Casimir bounds for Cu₁₄ as a tetrakis hexahedron

All 14 sites are Cu²⁺ (s = 1/2). H = Σ J Sᵢ·Sⱼ over 36 bonds (model values, cm⁻¹):
J = 10 on the path 1–2–…–14, 1–4, 1–6, 1–7, 2–4, 2–7, 2–12, 2–13, 3–10, 3–12, 4–6, 4–10, 5–9, 5–10, 6–8, 6–9, 7–13, 7–14, 8–14, 9–11, 9–14, 10–12, 11–14, 12–14
Bound E₀, the lowest of its 16,384 energies, by splitting H into solvable pieces.

Bounds are rounded outwards (lower ones down, upper ones up). Gaps, the slack and its shares come from the printed numbers.

If H is a sum of pieces, E₀ is at least the sum of their lowest eigenvalues. S(A) sums the spins on the sites A, so S(A)² = Σ s(s+1) + 2Σ Sᵢ·Sⱼ. Two such spins of sizes a and b, coupled to c (written a ⊗ b → c), have S(A)·S(B) = [c(c+1) − a(a+1) − b(b+1)]/2. Images are under the 48 symmetries generated by (3 13)(4 7)(5 8)(10 14), (2 4 6 7)(3 5 8 13)(9 14 12 10) and (1 3)(6 10)(7 12)(8 11).

Minimizing each bond, E₀ ≥ −36×10×(1/2)×(1/2 + 1) = −270. That would need S₂·S(1,3,4,7,12,13) = −6×0.75 = −4.5, below its minimum −2.

A star is a site with some of its neighbours. A linear program shares the couplings among stars:
  5 S₂·S(1,3,4,7,12,13) ≥ −5×(1/2)×(3 + 1) = −10 [8 images]
  5 S₁·S(2,4,6,7) ≥ −5×(1/2)×(2 + 1) = −7.5 [6 images]
Pairs in several pieces get their full J: 2×5 = 10 on 1–2, 2–4 (and pairs equivalent by symmetry). So E₀ ≥ −8×10 − 6×7.5 = −125. No weights do better: ⟨Sᵢ·Sⱼ⟩ = −0.375 on 1–2; −7/24 on 2–4 (and images) obeys all such inequalities at this energy. But it makes S(1,2,4)² = 2.25 + 2×(−2×0.375 − 7/24) = 1/6, below its minimum 0.75.

Adding triangles:
  2.5 S(1,2,4)² ≥ 2.5×(1/2)×(3/2) = 1.875 [24 images]
Pairs in several pieces get their full J: 2×5 = 10 on 1–2, 2–4 (and pairs equivalent by symmetry). Subtract the squares' s(s+1) terms, 180×0.75 = 135. So E₀ ≥ 24×1.875 − 135 = −90. Bicliques such as S(2,6)·S(1,4,7) gain nothing.

S(A)², S(B)² and S(A)·S(B) commute, so mixed pieces are solvable too, bonded or not:
  (40/9) S₂·S(1,3,4,7,12,13) + (5/9) S(1,3,4,7,12,13)² is least at 1/2 ⊗ 2 → 3/2: (40/9)×(−3/2) + (5/9)×6 = −10/3 [8 images]
  −(2/9) S₁·S(2,3,12,13) + (1/18) S(2,3,12,13)² is least at 1/2 ⊗ 1 → 3/2: −(2/9)×(1/2) + (1/18)×2 = 0 [24 images]
  (16/9) S₁·S(2,4,6,7) + (2/9) S(2,4,6,7)² is least at 1/2 ⊗ 2 → 3/2: (16/9)×(−3/2) + (2/9)×6 = −4/3 [6 images]
  −(8/9) S₂·S(4,5,6,10) + (2/9) S(4,5,6,10)² is least at 1/2 ⊗ 1 → 3/2: −(8/9)×(1/2) + (2/9)×2 = 0 [24 images]
  −(14/9) S₁·S₃ ≥ −(14/9)×(1/2)×(1/2) = −7/18 [12 images]
Pairs in several pieces get their full J: 40/9 + 16/9 + 2×10/9 + 3×4/9 + 4×1/9 − 2/9 = 10 on 1–2; 2×10/9 + 2×1/9 − 4×2/9 − 14/9 = 0 on 1–3; 10/9 − 2/9 − 8/9 = 0 on 1–9; 2×40/9 + 6×4/9 + 2×1/9 − 2×8/9 = 10 on 2–4; 2×10/9 + 3×4/9 − 4×8/9 = 0 on 2–6 (and pairs equivalent by symmetry). Subtract the squares' s(s+1) terms, (176/3)×(3/4) = 44. So E₀ ≥ −8×10/3 − 6×4/3 − 12×7/18 − 44 = −250/3.

Any state's mean energy bounds E₀ from above. A collinear state with 4, 7, 9, 12 down frustrates 1–2, 1–6, 2–3, 2–13, 3–10, 5–6, 5–10, 6–8, 8–14, 10–11, 11–14, 13–14 and gives −24×2.5 + 12×2.5 = −30. In a coupled state Sᵢ acts as gᵢS(A) (projection theorem), with g = 1 at first. Joining A to B adds the energy K times the product S(A)·S(B), where K = Σ J gᵢgⱼ over the bonds between them:
  Align S(2,6) to 1: g = 1/2.
  Align S(3,5) to 1: g = 1/2.
  Align S(7,14) to 1: g = 1/2, inner bonds 10×0.25 = 2.5.
  Align S(8,13) to 1: g = 1/2.
  Align S(9,12) to 1: g = 1/2.
  S₁ with S(2,6), 1/2 ⊗ 1 → 1/2: product (0.75 − 0.75 − 2)/2 = −1, K = 2×10×(1/2) = 10, energy −10; g scales by (0.75 − 1)/0.75 = −1/3 and 4/3.
  S(1,2,6) with S₁₀, 1/2 ⊗ 1/2 → 1: product (2 − 0.75 − 0.75)/2 = 0.25, K = 0, energy 0; g scales by 1/2 and 1/2.
  S(7,14) with S(8,13), 1 ⊗ 1 → 0: product (0 − 2 − 2)/2 = −2, K = 4×10×(1/2)×(1/2) = 10, energy −20.
  S(1,2,6,10) with S(3,5), 1 ⊗ 1 → 1: product (2 − 2 − 2)/2 = −1, K = 2×10×(1/3)×(1/2) + 2×10×(1/2)×(1/2) = 25/3, energy −25/3; g scales by 1/2 and 1/2.
  S(9,12) with S₁₁, 1 ⊗ 1/2 → 1/2: product (0.75 − 2 − 0.75)/2 = −1, K = 2×10×(1/2) = 10, energy −10; g scales by (2 − 1)/0.75 = 4/3 and −1/3.
  S₄ with S(9,11,12), 1/2 ⊗ 1/2 → 1: product (2 − 0.75 − 0.75)/2 = 0.25, K = 0, energy 0; g scales by 1/2 and 1/2.
  S(1,2,3,5,6,10) with S(4,9,11,12), 1 ⊗ 1 → 0: product (0 − 2 − 2)/2 = −2, K = 10×(−1/12)×(1/2) + 2×10×(1/6)×(1/2) + 2×10×(1/6)×(1/3) + 3×10×(1/4)×(1/2) + 4×10×(1/4)×(1/3) + 10×(−1/6)×(1/4) = 325/36, energy −325/18.
So E₀ ≤ 2.5 − 2×10 − 20 − 25/3 − 325/18 = −575/9, with S = 0.

method | certified E₀ | relative gap to −73.212
36 bonds | ≥ −270.000 | 269%
+ 522 stars | ≥ −125.000 | 71%
+ 24 triangles | ≥ −90.000 | 23%
+ 54 bicliques | ≥ −90.000 | 23%
74 pieces as above | ≥ −83.334 | 14%
SDP, ⟨O†O⟩ ≥ 0 for O linear in the spins (7 moments, <0.1 s) | ≥ −135.001 | 84%
SDP, O quadratic (102 moments, 0.2 s) | ≥ −76.244 | 4.1%
collinear | ≤ −30.000 | 59%
coupled | ≤ −63.888 | 13%
diagonalization (blocks ≤ 1001, 1 s) | −73.213 to −73.212 | 0

Uncertified ⟨Sᵢ·Sⱼ⟩, averaged over images, in the ground state (coupled state in brackets): −0.285 (−0.229) on 1–2, −0.040 (−0.074) on 2–4. The last split's slack, −73.212 + 83.334 = 10.122, divides among its pieces by how far their means in that state (from unrounded correlations) exceed their minima:
piece | mean | minimum | share with images
(40/9) S₂·S(1,3,4,7,12,13) + (5/9) S(1,3,4,7,12,13)² | −2.925 | −10/3 | 32%
−(8/9) S₂·S(4,5,6,10) + (2/9) S(4,5,6,10)² | 0.131 | 0 | 31%
−(14/9) S₁·S₃ | −0.227 | −7/18 | 19%
−(2/9) S₁·S(2,3,12,13) + (1/18) S(2,3,12,13)² | 0.063 | 0 | 15%
(16/9) S₁·S(2,4,6,7) + (2/9) S(2,4,6,7)² | −1.293 | −4/3 | 2%
Rounding makes the shares total 99%.

Diagonalization finds S = 0 for the ground state. It puts other total spins, led by 1, above −70.950, so at least 2.262 cm⁻¹ higher.